Gap between bands 1 and 2 in the continuum model of graphene twisted by 1.25°, with a 20 meV bias

Write wave vectors in the basis of two unit moiré reciprocal vectors, the second 60° anticlockwise of the first, so that G has integer entries and K = (1/3, 1/3). In one valley and in meV, layer 1 has 375 σ·p + 10 with p = k + G + K, and layer 2 has 375 σ·p − 10 with p = k + G − K. Tunnelling from 2 to 1 is T = Σ (80 + 100 σ·n) exp(iq·r), over q = (−1/3, −1/3), (2/3, −1/3), (−1/3, 2/3), where n is q's direction turned anticlockwise by 90°. Number the bands in order as …, −1, 1, …, continuing from the bare cones. Bound Δ = min E₂(k) − max E₁(k).

Bounds, including those on ‖W‖ and |k| below, are rounded outwards (lower ones down, upper ones up). Percentages and bounds on Δ come from the printed numbers.

T is 80 times one sum of three phases on its diagonal, and 100 times two others off it, and the three sums' squared sizes add up to 9. So W, which is all of H but the kinetic term, has ‖W‖ ≤ 3√(80² + 100²) + 10 ≤ 395.

H has no lowest level, so a truncated matrix A gives no bound by itself. In the window |E| < 170, and for |k| ≤ 0.578, an omitted wave keeps a margin d = 375(|G ± K| − 0.578) − 395 − 170. If every d is positive, the omitted block of H − E has an inverse between ±1/d, even while W is being switched on. So by the Schur complement, with N states kept, bands 1 and 2 lie between levels N/2 + 1 and N/2 + 2 of A − R and the same levels of A + R, where R = Σ W|p⟩⟨p|W/d over the omitted states. A bound counts only if it falls inside the window. Where a coarse search puts the edges:

states | least d | E₁ at Γ, in A | certified | E₂ at (0, 1/12), in A | certified
24 | 375(√(7/3) − 0.578) − 565 ≈ −209 | 34.54 | no bound | 60.16 | no bound
48 | 375(√(13/3) − 0.578) − 565 ≈ −1 | 33.35 | no bound | 58.89 | no bound
108 | 375(√(25/3) − 0.578) − 565 ≈ 301 | 33.336 | [33.330, 33.343] | 58.813 | [58.807, 58.819]

In A, E₁ is too high with 24 or 48 states, and E₂ is too high with 24 or 48 states. Threefold rotations leave 1/3 of the zone, a polygon with corners Γ = (0, 0), M′ = (1/2, −1/2), M = (0, 1/2), K′ = (2/3, −1/3) and K = (1/3, 1/3).

k | bare cones | E₁ | E₂
Γ | 217, 217 | [33.3, 33.4] | [64.2, 64.3]
M′ | 108, 108 | [10.7, 10.9] | [131.5, 131.7]
K | 0, 217 | [−0.2, 0.0] | [138.4, 138.8]
K′ | 0, 217 | [0.1, 0.3] | [131.2, 131.6]

A is affine in k. On a triangle, the top Ritz value of A + R in the centre's states up to band 1 is convex, and so greatest at a corner. Six triangles give E₁ ≤ 52.6:

corners | top Ritz value there
Γ, M, (1/6, 1/6) | 48.9, 29.1, 16.4
Γ, (1/3, −1/6), K | 52.6, 19.6, 30.8
Γ, M′, (1/3, −1/6) | 49.0, 28.5, 16.6
(1/6, 1/6), M, K | 17.2, 23.0, 6.5
(1/3, −1/6), M′, K′ | 17.4, 23.0, 6.9
(1/3, −1/6), K′, K | 17.1, 21.3, 38.0

For E₂, add to A − R a large multiple of the projector on the centre's states up to band 1. By its rank, the least eigenvalue is still at most the level that bounds E₂. That is concave, and so least at a corner. Six triangles give E₂ ≥ 23.3:

corners | least eigenvalue there
Γ, (0, 1/4), (1/6, 1/6) | 41.4, 66.4, 88.3
Γ, M′, (1/3, −1/6) | 23.3, 110.3, 87.3
Γ, K′, K | 26.6, 98.0, 105.5
(0, 1/4), M, (1/6, 1/6) | 72.0, 124.3, 83.4
(1/6, 1/6), M, K | 88.1, 118.7, 132.9
(1/3, −1/6), M′, K′ | 86.4, 117.9, 125.4

Conversely, E₁ ≥ 33.330 at Γ and E₂ ≤ 58.776 at (0, 3/32), found by the bisection below, so Δ ≤ 25.446. The slack is the distance to that, as a share of its size. Now bisect the worst cell repeatedly, each half keeping its parent's bound if that is better.

triangles | max E₁ ≤ | min E₂ ≥ | Δ ≥ | slack | time
6 + 6 | 52.6 | 23.3 | −29.3 | 215% | 0.2 s
24 + 24 | 35.5 | 57.3 | 21.8 | 14% | 0.96 s
100 + 100 | 33.343 | 58.746 | 25.403 | 0.17% | 3.9 s

So 25.403 ≤ Δ ≤ 25.446 meV. Discarding the cells whose bounds rule them out puts the maximum within 0.037 of Γ and the minimum within 0.094 of (0, 3/32), up to symmetry.